Sums of squares for the chain with the chiral three-spin term XXZ in a field

Each site n ∈ ℤ has a spin ½, with Pauli matrices Xₙ, Yₙ, Zₙ, and

H = Σₙ [XₙXₙ₊₁Zₙ₊₂ − 2 Zₙ].

Bound the ground-state energy per site, e, by writing H as a constant plus squares.

Bounds are rounded outwards (lower ones down, upper ones up). Gaps come from the printed numbers.

Term by term, e ≥ −3. Anticommuting terms do better, with a term shared among its translates where that helps: (0.5X₁X₂Z₃ + 0.5X₂X₃Z₄ − 2Z₂)² = 4.5, so e ≥ −√4.5 ≥ −2.122.

A square A†A has a nonnegative mean, and a Pauli string's lies in [−1, 1]. Write ≃ for equality once summed over translates.
A = 4 − 4Z₂ + X₁X₂Z₃ + X₂X₃Z₄ has A†A = 34 − 32Z₂ + 8X₁X₂Z₃ + 8X₂X₃Z₄ ≃ 34 − 32Z₁ + 16X₁X₂Z₃.
The summand of H is then ≃ 0.0625 A†A − 2.125, so e ≥ −2.125. That does no better than the anticommuting sets.

Matrix-product states of bond dimension χ give e ≤ −2.1139 (χ = 2), −2.116596 (χ = 4) and −2.116600 (χ = 8 to 32). The best product state found has −2.000000, which puts the correlation energy at about 0.116600. Gaps to −2.116600 below are fractions of that.

A semidefinite program finds the best squares built from all strings, of limited length, in a window of sites, with leftover terms of H bounded by their size:

most factors | most sites spanned | window | strings | e ≥ | gap | time
1 | 1 | 4 | 13 | −3 | 758% | 0.02 s
1 | 1 | 12 | 37 | −3 | 758% | 0.02 s
2 | 2 | 4 | 40 | −2.1214 | 4.1% | 0.03 s
2 | 2 | 10 | 112 | −2.1180 | 1.2% | 0.1 s
2 | 3 | 6 | 100 | −2.11703 | 0.37% | 0.1 s
3 | 3 | 4 | 112 | −2.1214 | 4.1% | 0.07 s
3 | 3 | 6 | 208 | −2.116630 | 0.026% | 0.7 s
2 | 3 | 10 | 184 | −2.11690 | 0.26% | 0.6 s
3 | 3 | 8 | 304 | −2.116605 | 0.0043% | 4 s
3 | 4 | 6 | 397 | −2.116606 | 0.0051% | 4 s

So −2.116605 ≤ e ≤ −2.116600. The lower bound comes from the row (3, 3, 8), by a separate certificate that is not printed.

uncertified mean | best row's optimum | trial state
XₙXₙ₊₁Zₙ₊₂ | −0.219 | −0.219
Zₙ | 0.949 | 0.949